Fermions at fillings 3/8, 3/7 and 2/3 of the lowest Landau level, with V₁ = 1 and V₇ = 0.1

Spin-polarized fermions on the infinite plane are confined to the lowest Landau level, with ν particles per flux quantum. A pair with relative angular momentum m costs Vₘ, with V₁ = 1 and V₇ = 0.1, and all others zero. We bound e, the least energy per particle, in this projected model.

Bounds are rounded outwards: lower ones down, and upper ones (the trial states' energies) up. Gaps and percentages come from the printed numbers.

The guiding centres Rⱼ have a structure factor s = ⟨|Σⱼ exp(ik·Rⱼ)|²⟩/N ≥ 0, averaged over angles and without the mean density's peak. Write x = k² and [f] = ∫s f exp(−x/2) dx. A particle has on average aₘ = 2ν − 2(−1)ᵐ + [Lₘ] ≥ 0 partners of relative angular momentum m, with Laguerre's Lₘ(x). The statistics make aₘ = 0 for even m. Pairs of holes can't be negative in number either, so aₘ ≥ 8 − 4/ν for odd m. With U = L₁ + 0.1L₇ = 11/10 − (17/10)x + (21/20)x² − (7/12)x³ + (7/48)x⁴ − (7/400)x⁵ + (7/7200)x⁶ − (1/50400)x⁷, e = ½ΣVₘaₘ = 1.1ν + 1.1 + [U]/2. Since s ≥ 0, any W ≤ U has [W] ≤ [U]. A certificate is a W whose moment the constraints bound from below. Interval arithmetic proves each inequality for all x > 0.

Those are the pair constraints. For three-fermion operators O, ⟨O†O + OO†⟩ ≥ 0 gives matrix conditions on the same unknowns. T2 is for a pair with odd m and a hole with angular momentum j about it, up to some m + j. Its diagonal is aₘ/4 + [ψ] ≥ 1, where ψ = 2(i!/(i + l)!) xˡ Lᵢ⁽ˡ⁾(x)² exp(−x/2), i = min(m, j) and l = |m − j|. T1 is for three particles, up to some total angular momentum, and starts with 3a₁ + a₃ ≥ 16 − 16/(3ν).

ν = 3/8. No short certificate was found that gains much.

ν = 3/7. No short certificate was found that gains much.

ν = 2/3. Take W = U.

So [W] = −22/15 + (a₁ − 2) + 0.1(a₇ − 2), and e ≥ 11/6 − 11/15 = 1.1.

Upper bounds come from Hartree–Fock states. Uniform occupation gives 2νΣVₘ, and each density wave adds its direct energy less its exchange. Laughlin's 1/p state has aₘ = 0 for m < p, so its energy is at most the largest that the constraints then allow. Seven crystals that converged poorly are left out.

State | ν = 3/8 | ν = 3/7 | ν = 2/3
uniform occupation | 0.825 | 0.943 | 1.467
stripes | 0.393 (period 3.6) | 0.523 (period 3.5) | 1.252 (period 3.6)
triangular Wigner crystal | 0.297 | 0.434 | 1.209 (of holes)
triangular crystal of 2-particle bubbles | 0.637 | 0.716 | –
domains of Laughlin's 1/3 and 2/3 | 0.464 | 0.681 | 1.224

Optimized lower bounds follow, first from the pair constraints up to a given m, and last with one group of them left out.

Constraints | ν = 3/8 | ν = 3/7 | ν = 2/3 | Time
m ≤ 7 | 0 | 0 | 1.100 | 0.01 s
m ≤ 11 | 0 | 0 | 1.100 | 0.02 s
m ≤ 15 | 0 | 0 | 1.100 | 0.03 s
m ≤ 19 | 0 | 0 | 1.100 | 0.03 s
pairs and T1 to 15 | 0 | 0.004 | 1.100 | 0.1 s
pairs and T2 to 4 | 0 | 0 | 1.100 | 0.04 s
pairs and T2 to 10 | 0 | 0.127 | 1.100 | 0.3 s
pairs and T1 to 15 and T2 to 16 | 0 | 0.152 | 1.100 | 1.4 s
m ≤ 19 without aₘ ≥ 0 | −0.457 | −0.229 | 1.099 | –
m ≤ 19 without hole pairs | – | – | 0.783 | –

With gaps relative to the best trial energy:
At ν = 3/8, 0 ≤ e ≤ 0.297 (100%); these constraints give only the trivial lower bound.
At ν = 3/7, 0.152 ≤ e ≤ 0.434 (65%); T1 and T2 close 35% of the gap that pairs leave.
At ν = 2/3, 1.100 ≤ e ≤ 1.209 (9.0%); T1 and T2 add nothing visible to the pair constraints.

The first amplitudes at the relaxations' optima are uncertified. They're left out for ν = 3/8 and ν = 3/7.

m | 1 | 3 | 5 | 7
ν = 2/3: aₘ with pair constraints | 2.00 | 3.28 | 2.76 | 2.00
in the best trial state | 2.14 | 2.70 | 3.04 | 2.76